The mixture A₃B₂ in a three-dimensional trap, with Coulomb forces

Three bosons A of mass 3 and two bosons B of mass 2 move in ℝ³, each with p²/2m + ½mx² (ħ = ω = 1). A pair at distance r has V = 4.5/r for AA, V = 3/r for AB and V = 2/r for BB. E is the ground-state energy.

Bounds, including those on the pairs' levels, are rounded outwards (lower ones down, upper ones up). The gap and its percentage come from the printed numbers.

The total mass is 9 + 4 = 13. Post's identity makes H − 3/2 a sum of pair terms ½wp² + ½kr² + V, with k = mm′/13 and w = (m + m′)²/(13mm′). Bazley's projection certifies their levels.
pair | number | k | w | √(wk) | first order | level ≥
AA | 3 | 9/13 | 4/13 | 0.4615 | 0.6923 + 6.2189 | 4.0256
AB | 6 | 6/13 | 25/78 | 0.3846 | 0.5769 + 3.7082 | 2.7538
BB | 1 | 4/13 | 4/13 | 0.30769 | 0.4615 + 2.2568 | 1.8832
So E ≥ 1.5 + 3 × 4.0256 + 6 × 2.7538 + 1.8832 = 31.9828.

The internal kinetic energy of A₃ and B₂ can be reshared, since any normalized mix of pᵢ − P/N, pⱼ − P′/N′ and two species' relative momentum is conjugate to r, with P and P′ their total momenta. A share s from N bosons of total mass M gives like pairs w = 4s/M, and n unlike pairs √w = Σ√(s(N − 1)²/Mn) + √((M + M′)²/13MM′n). A gives 0.69 (was 9/13) to AA and 0.31 (was 4/13) to AB; B gives 0.69 (was 9/13) to AB and 0.31 (was 4/13) to BB (0.52 s to optimize).
pair | w, rounded down | √(wk) | first order | level ≥
AA | 0.69 × 4/9 ≥ 0.30666 | 0.46076 | 0.6911 + 6.2241 | 4.0249
AB | [√(0.31 × 2/27) + √(0.69 × 1/24) + √(13/216)]² ≥ 0.32083 | 0.3848 | 0.5772 + 3.7073 | 2.7540
BB | 0.31 × 1 ≥ 0.31000 | 0.30884 | 0.4633 + 2.2525 | 1.8843
Now E ≥ 1.5 + 3 × 4.0249 + 6 × 2.7540 + 1.8843 = 31.9830.

From above take exp(−½Σar²), with a = 0.14 for AA, 0.13 for AB and 0.12 for BB. A pair has ⟨r²⟩ = (3/2)R and ⟨1/r⟩ = 2/√(πR), where R is its resistance in a network of conductances a. Modes within A have stiffness 3 × 0.14 + 2 × 0.13 = 0.68 and within B have stiffness 3 × 0.13 + 2 × 0.12 = 0.63. Energies are rounded up.
pair | R | (3/4)a(1/m + 1/m′) | (3/4)kR | ⟨V⟩ | all such pairs
AA | 2/0.68 ≈ 2.9412 | 0.0700 | 1.5272 | 2.9608 | 13.6740
AB | (2/3)/0.68 + (1/2)/0.63 + 1/0.7800 ≈ 3.0561 | 0.0813 | 1.0579 | 1.9364 | 18.4536
BB | 2/0.63 ≈ 3.174603 | 0.0900 | 0.7327 | 1.2667 | 2.0894
With the centre of mass, E ≤ 35.7170.

So 31.9830 ≤ E ≤ 35.7170. The gap 3.7340 is 17% of the trial state's Σ|⟨V⟩| = 21.8, and resharing gained little. Gaussians of the unrounded widths overshoot the reshared levels by totals of 1.6239 for AA, 1.9142 for AB and 0.1883 for BB, leaving 0.0076 for the trial state's extra kinetic energy and rounding.

Scaling every V gives:
V for AB | A's share to AB | Post | reshared | upper
0.6/r | 0.33 | 14.495 | 14.496 | 14.969
12/r | 0.31 | 72.847 | 72.847 | 86.009